⁶⁰Zn in the f7/2–p3/2 shell model with a contact force, spin 2

⁶⁰Zn is modelled as ten protons and ten neutrons outside an inert ⁴⁰Ca core, in the finite basis of the orbits 0f7/2 and 1p3/2 at ε = 0 and 2.1 MeV. They interact only through the contact force −C b³ δ(r₁ − r₂), for oscillator orbitals of length b, with C = 80 MeV for pairs of isospin 0 and 50 MeV for isospin 1. Bound E, the lowest of the 62 levels with spin I = 2.

Bounds are rounded outwards (lower ones down, upper ones up). Gaps come from the printed numbers, and each set of other percentages is rounded to sum to 100%, counting any unlisted rest.

Diagonal elements of the interaction V, in MeV:
f7/2–f7/2, J = 0…7: −2.43, −2.04, −0.58, −0.96, −0.28, −0.91, −0.14, −1.59
f7/2–p3/2, J = 2…5: −0.75, −0.83, −0.07, −1.46 (T = 0) and −0.70, 0, −0.22, 0 (T = 1)
p3/2–p3/2, J = 0…3: −1.80, −1.73, −0.36, −1.73
Between J = 0 pairs in f7/2, p3/2, V ≈ [−2.43, −0.97; −0.97, −1.80].

Average over all determinants of protons (f7/2)⁸ (p3/2)², neutrons (f7/2)⁸ (p3/2)². Pair counts times means of the unrounded V, isospin 0 then 1, are 36·(−1.29708) + 84·(−0.34743) for f7/2–f7/2, 16·(−0.82145) + 48·(−0.17114) for f7/2–p3/2 and 2.5·(−1.72861) + 3.5·(−0.60021) for p3/2–p3/2. With Σε = 8.4, this centroid, taken without regard to spin, is −95.26.

H is the sum over 190 pairs of V + (ε₁ + ε₂)/19, whose lowest eigenvalues, with their (J, T), are at least −3.064 (0, 1), −2.670 (1, 0), −1.982 (3, 0) and −1.826 (5, 0). So E ≥ 190·(−3.064) ≥ −582.16.

Minimizing ⟨H⟩ over two-body density matrices that obey necessary conditions gives a lower bound. Coupled to good angular momentum, the matrix has 30 entries, with ⟨I²⟩ = 6 (which fixes the spin only on average). D, Q and G require ⟨O†O⟩ ≥ 0 for O = aa, a†a† and a†a, and T1 and T2 require ⟨O†O + OO†⟩ ≥ 0 for a†a†a† and a†a†a, in blocks labelled by the rank and isospin of O. Where a row's optimum clearly violates a block not yet imposed, one is named.
conditions | blocks, largest size | E ≥ | gap | violated eigenvalue | time
D | 12, 3 | −456.12 | 14392% | G(1, 0): −12 | 20 ms
DQ | 24, 3 | −101.44 | 148% | G(0, 1): −0.34 | 30 ms
DG | 28, 4 | −103.82 | 244% | Q(4, 0): −0.19 | 40 ms
DQG | 40, 4 | −99.54 | 72% | T2(3/2, 1/2): −0.029 | 50 ms
+T1 | 58, 12 | −99.54 | 72% | T2(3/2, 1/2): −0.029 | 90 ms
+T2 | 79, 34 | −99.14 | 56% | – | 0.3 s
From above, diagonalization (396 states, 0.1 s) gives −97.75. So −99.14 ≤ E ≤ −97.75 MeV, with the lower bound from the +T2 row, whose own certificate isn't printed. Gaps to that upper bound are shares of 2.49 MeV, the trial state's gain below the centroid.

In the trial state, the DQG certificate's squares make up its gap of 1.79 MeV (G 92%, Q 8%). Of its 16 G blocks, these matter most. Listed, from unrounded values, are the lowest eigenvalue at the DQ optimum, the MeV lost if the block is dropped, its squares' value in the trial state, and the main transitions in its leading square.
block | eigenvalue | loss | value | transitions
(0, 1) | −0.34 | 0.98 | <0.001 | 69% f7/2→f7/2, 31% p3/2→p3/2
(3, 0) | −0.02 | 0.54 | 1.00 | 99% p3/2→p3/2
(2, 0) | −0.06 | 0.24 | 0.17 | 88% p3/2→f7/2, 11% f7/2→p3/2
(1, 0) | −0.05 | 0.17 | 0.18 | 57% f7/2→f7/2, 43% p3/2→p3/2
(4, 0) | −0.06 | 0.063 | 0.21 | 91% p3/2→f7/2, 9% f7/2→p3/2
(5, 0) | −0.03 | 0.020 | 0.08 | 93% p3/2→f7/2, 6% f7/2→p3/2

The orbits' occupations (uncertified), and the number of pairs in the fullest J = 0 isotriplet:
optimum | f7/2 | p3/2 | pairs
DQ | 15.54 | 4.46 | 3.73
DQG | 15.44 | 4.56 | 3.53
+T1 | 15.44 | 4.56 | 3.53
+T2 | 15.59 | 4.41 | 3.26
diagonalization | 15.83 | 4.17 | 3.01

With ⟨H⟩ ≤ −97.75 added, the last rung proves that the lowest state has, on average, 14.28 to 16.00 nucleons in f7/2 and 4.00 to 5.72 in p3/2.